Zero-point energy of ²⁰⁹Bi¹⁹F⁺ from local energies

The ²Π state of ²⁰⁹Bi¹⁹F⁺, not rotating and with electron spin ignored, is modelled in cm⁻¹ on the whole line by

H = −2.478 d²/dx² + V, V = 41470y² − 1300y³ + 2900y⁴, y = 1 − e⁻ˣ < 1.

Here x = 1.6(r − 1.962) for a bond length r in Å, and the reduced mass 17.415 u gives the kinetic coefficient K = 2.478. V was fitted to B3LYP/def2-TZVPP energies from 1.77 to 2.26 Å (rms error 1 cm⁻¹ about its unrounded minimum) and made to keep a single well outside that range; the rounded numbers define H.

Enclose the lowest eigenvalue E₀, and test the spectroscopic formulas for ²⁰⁹Bi¹⁹F⁺ against it. All claims are about this model, not about experiment.

Bounds, including any figure marked "at least", are rounded outwards (lower ones down, upper ones up). Slacks and percentages come from the printed numbers.

Expanding, V = 41470(x² − 1.031x³ + 0.7003x⁴ + …). Perturbation theory then gives levels Y₀₀ + ωₑ(v + ½) − ωₑxₑ(v + ½)², with ωₑ = 2√(2.478·41470) = 641.132311, ωₑxₑ = 2.339156 and Dunham's constant Y₀₀ = 0.074160.

A Morse curve D(y − η)² has levels (2v + 1)√(KD)(1 − η) − K(v + ½)². With D = 41341 and η = 4.6×10⁻⁵, V minus that curve is about −8.748×10⁻⁵ + 3.803y + 129y² − 1300y³ + 2900y⁴, which is at least −0.025 (lowest at y = −0.012). So

E₀ ≥ √(2.478·41341)·0.999954 − 2.478/4 − 0.025 ≥ 319.40.

For A = d/dx + W(y), H = K A†A + U with U = V − KW² + K(1 − y)dW/dy, so E₀ ≥ min U. A linear W repeats the Morse comparison. A term wy² in W would cancel the −1300y³ at w ≈ −2.03, and keeps U bounded below for |w| < √(2900/2.478) = 34.2. Take

W = −0.51565 + 129.41y − 2.02y²,
U ≈ 320.0191 + 0.0261y − 24.09y² − 4.461y³ + 2890y⁴.

U has minima 319.9684 at y = −0.064 and 319.9694 at y = 0.065, so E₀ ≥ 319.968. That removes 87% of the Morse bound's slack. It is still 0.087 under the best upper bound below, 320.0550227. In an uncertified grid solution the discarded K⟨A†A⟩ accounts for 6.1×10⁻⁵ cm⁻¹, and the rest is the mean of U above the bound.

From above, take φ = exp(−128.98x − 129.5e⁻ˣ). Integrating by parts, 259⟨yⁿ⁺¹⟩ = (1.04 − n)⟨yⁿ⟩ + n⟨yⁿ⁻¹⟩, so ⟨y⟩ = 0.004015, ⟨y²⟩ = 0.00386162401, ⟨y³⟩ = 1.6694×10⁻⁵ and ⟨y⁴⟩ = 4.46029×10⁻⁵. The kinetic energy is 2.478·128.98/2, and

E₀ ≤ ⟨H⟩ ≈ 159.806220 + 160.141548 − 0.021702 + 0.129348, at most 320.05542.

The local energy Hφ/φ ≈ 320.231 + 12.84y − 86.68y² − 1300y³ + 2900y⁴ has variance σ² = 0.73601. Also V ≥ 41300y², which puts E₁ above 954.1. Temple's inequality, E₀ ≥ ⟨H⟩ − σ²/(E₁ − ⟨H⟩), then lowers ⟨H⟩ by 0.73601/(954.1 − 320.05542) ≈ 0.001161, to E₀ ≥ 320.05425.

Now multiply φ by a polynomial F(y). Any positive ψ gives Barta's bound E₀ ≥ min Hψ/ψ, which is the factorization with W = −ψ′/ψ; a linear program chooses F for it. Temple's bound uses the F of lowest energy (Ritz's). Each slack is the distance below 320.0550227, relative to the anharmonic shift |E₀ − ωₑ/2| = 0.511.

degree ≤ | Barta | slack | Temple | slack | Ritz (upper) | time
0 | 301.61 | 3610% | 320.05425 | 0.15% | 320.05542 | 200 ms
2 | 319.12 | 183% | 320.05424 | 0.15% | 320.05538 | 400 ms
4 | 319.986 | 14% | 320.0550223 | 7.8×10⁻⁵% | 320.0550228 | 600 ms
6 | 320.05457 | 0.089% | 320.0550226 | 2.0×10⁻⁵% | 320.0550227 | 700 ms
8 | 320.055003 | 0.0039% | 320.0550226 | 2.0×10⁻⁵% | 320.0550227 | 1.3 s

Barta's certificate for degree ≤ 4 is F = 1 − 0.00433y + 0.043y² + 0.706y³ + 0.29y⁴. Its local energy dips to 319.9868 at y = −0.061 and 319.9879 at y = 0.060, while φ has an rms width of 0.062 in y. Sturm's theorem shows that neither F nor (H − 319.986)(Fφ)/φ has a root with y ≤ 1.

Barta's bound passes Temple's for φ alone at degree 6. For ²⁰⁹Bi¹⁹F⁺ the best enclosure is 320.0550226 ≤ E₀ ≤ 320.0550227 cm⁻¹. Hence ωₑ/2 = 320.566 is too high by at least 0.51, ωₑ/2 − ωₑxₑ/4 = 319.9814 is too low by at least 0.073 and ωₑ/2 − ωₑxₑ/4 + Y₀₀ = 320.055527 is too high by at least 0.00050.

Gaps and ratios use the printed bounds unless stated. Intermediate decimals and uncertified values are each rounded from full precision, but the tested formulas use the printed constants. The final lower bound is the table's at degree 6, and the worked certificates are lower rungs.